Blume–Capel model on the kagome bilayer, with J₁, J₁′, h and D

The infinite kagome bilayer consists of the integer points (x, y, z) with z = 0 or 1, and x and y not both even, with metric R² = x² + xy + y² + z². Each site has a spin S = 0 or ±1, and H = Σ J SᵢSⱼ + Σ D Sᵢ² − Σ h Sᵢ, counting each pair once, with couplings labelled by symmetry class.

class | R² | example | pairs per site
1 | 1 | (1,0,0) to (0,1,0), Δz = 0 | 2
1′ | 1 | (1,0,0) to (1,0,1), Δz = ±1 | 1/2

Bound the ground-state energy per site, E₀, for (J₁, J₁′, h, D) = (3, 1, 5, 3), (4, 1, 16, 2) and (8, 6, 7, 4).

With spatial averages M = ⟨S⟩, Q = ⟨S²⟩ and C = ⟨SᵢSⱼ⟩, the energy per site is E = 2J₁C₁ + (1/2)J₁′C₁′ − hM + DQ. An inequality that holds in every state of a small cluster can be averaged over all the cluster's symmetry images. That makes it a linear constraint on these moments in any configuration, periodic or not. Below, a, b, c, … are the values on a cluster's sites, in order, and brackets give the classes of their pairs. Each step adds a constraint that the last optimum violates, and minimizes E again. The steps were picked from a wider search, with the final certificate known.

For (3, 1, 5, 3), E = −5M + 3Q + 6C₁ + (1/2)C₁′. Term by term, E ≥ −23/2 at the moments (M, Q, C₁, C₁′) = (1, 0, −1, −1).
On the site a (1,0,0), the integer N = a has ⟨N⟩ = M and ⟨N²⟩ = Q, so N(N−1) ≥ 0 gives L₁ = −M + Q ≥ 0. It was −1 at the last optimum; now linear programming gives E ≥ −17/2 at (1, 1, −1, −1).
On (1,0,0), (0,1,0) [in class 1], (a+b)(a+b−1) ≥ 0 gives L₂ = −M + Q + C₁ ≥ 0. It was −1; now E ≥ −7/2 at (0, 1, −1, −1).
On the equilateral triangle a (1,0,0), b (0,1,0), c (1,1,0) [all pairs in class 1], (a+b+c)(a+b+c−1) ≥ 0 gives L₃ = −M + Q + 2C₁ ≥ 0. It was −1; now E ≥ −5/2 at (1, 1, 0, −1).
On (1,0,0), (1,0,1) [in class 1′], −a − b + ab ≥ −1 in all 3² states, so L₄ = 1 − 2M + C₁′ ≥ 0. It was −2; now E ≥ −3/2 at (1, 1, 0, 1).
On the sites of L₃, (a+b+c−1)(a+b+c−2) ≥ 0 gives L₅ = 2 − 9M + 3Q + 6C₁ ≥ 0. It was −4; now E ≥ −5/6 at (1/3, 1/3, 0, −1/3).
The certificate is E + 5/6 = (5/2)L₃ + (1/2)L₄ + (1/6)L₅, in which no term is negative. From above, a search of periodic cells suggests S = −1 at (1,0,0), (0,1,1); otherwise S = +1, with periods (2,0,0), (0,2,0) (6-site cell). Per cell SᵢSⱼ sums to −4 over 12 and −1 over 3 pairs, and the moments are (1/3, 1, −1/3, −1/3), so E₀ = −5/6.
Relative to the ordering energy (a uniformly random configuration’s energy minus this one’s), 2 + 5/6 = 17/6, the gap went 376%, 271%, 94%, 59%, 24%, 0, and dropping one constraint reopens it to 82% (L₃), 12% (L₄) or 24% (L₅).

For (4, 1, 16, 2), E = −16M + 2Q + 8C₁ + (1/2)C₁′. With L₁ to L₅, E ≥ −49/6 at (1, 1, 2/3, 1).
On the sites of L₂, (a+b−1)(a+b−2) ≥ 0 gives L₆ = 1 − 3M + Q + C₁ ≥ 0. It was −1/3; now E ≥ −15/2 at (7/9, 1, 1/3, 5/9).
On the sites of L₂, −a − b + ab ≥ −1 in all 3² states, so L₇ = 1 − 2M + C₁ ≥ 0. It was −2/9; now E ≥ −13/2 at (2/3, 2/3, 1/3, 1/3).
The certificate is E + 13/2 = (1/2)L₁ + (1/2)L₄ + (1/2)L₅ + 5L₇. Take S = 0 at (1,1,0), (1,0,1); otherwise S = +1, with periods (2,0,0), (0,2,0) (6-site cell). Per cell SᵢSⱼ sums to 4 over 12 and 1 over 3 pairs, which matches the optimum, so E₀ = −13/2.
Relative to the ordering energy, 4/3 + 13/2 = 47/6, the gap went 21%, 13%, 0, and dropping one constraint reopens it to 8.5% (L₄), 6.4% (L₅) or 13% (L₇). Dropping just L₁ costs nothing. For general couplings the multipliers are (h + D − 4J₁ − J₁′)/2 on L₁, J₁′/2 on L₄, (4J₁ + J₁′ − h + D)/6 on L₅ and h − 2J₁ − J₁′ − D on L₇. Varying h alone, the proof holds for 15 ≤ h ≤ 19. Below 15 the structure is beaten by S = −1 at (1,0,0), (0,1,1); otherwise S = +1, with periods (2,0,0), (0,2,0) (6-site cell), with moments (1/3, 1, −1/3, −1/3). Above 19 it is beaten by S = +1 everywhere, with moments (1, 1, 1, 1).

For (8, 6, 7, 4), E = −7M + 4Q + 16C₁ + 3C₁′. With L₁ to L₇, E ≥ −8 at (−1, 1, −1, −1).
On the sites of L₄, a + b + ab ≥ −1 in all 3² states, so L₈ = 1 + 2M + C₁′ ≥ 0. It was −2; now E ≥ −7 at (0, 1, −1/2, −1).
On the sites of L₃, ab + ac + bc ≥ −1 in all 3³ states, so L₉ = 1 + 3C₁ ≥ 0. It was −1/2; now E ≥ −17/3 at (0, 2/3, −1/3, −1).
On the sites of L₄, (a+b)(a+b−1) ≥ 0 gives L₁₀ = −M + Q + C₁′ ≥ 0. It was −1/3; now E ≥ −31/6 at (1/6, 5/6, −1/3, −2/3).
The certificate is E + 31/6 = (5/2)L₃ + (3/2)L₄ + (11/3)L₉ + (3/2)L₁₀. Take S = 0 at (1,0,0); S = −1 at (0,1,0), (1,1,1); otherwise S = +1, with periods (2,0,0), (0,2,0) (6-site cell). Per cell SᵢSⱼ sums to −4 over 12 and −2 over 3 pairs, which matches the optimum, so E₀ = −31/6.
Relative to the ordering energy, 8/3 + 31/6 = 47/6, the gap went 36%, 23%, 6.4%, 0, and dropping one constraint reopens it to 5.3% (L₃), 6.4% (L₄), 23% (L₉) or 6.4% (L₁₀). As Q = 5/6 + (1/2)L₃ − (1/2)L₄ − (1/3)L₉ + (1/2)L₁₀, any configuration within ε of E₀ has 5/6 − (1/3)ε ≤ Q ≤ 5/6 + (1/3)ε.

The searches whose results were kept took 0.3 s.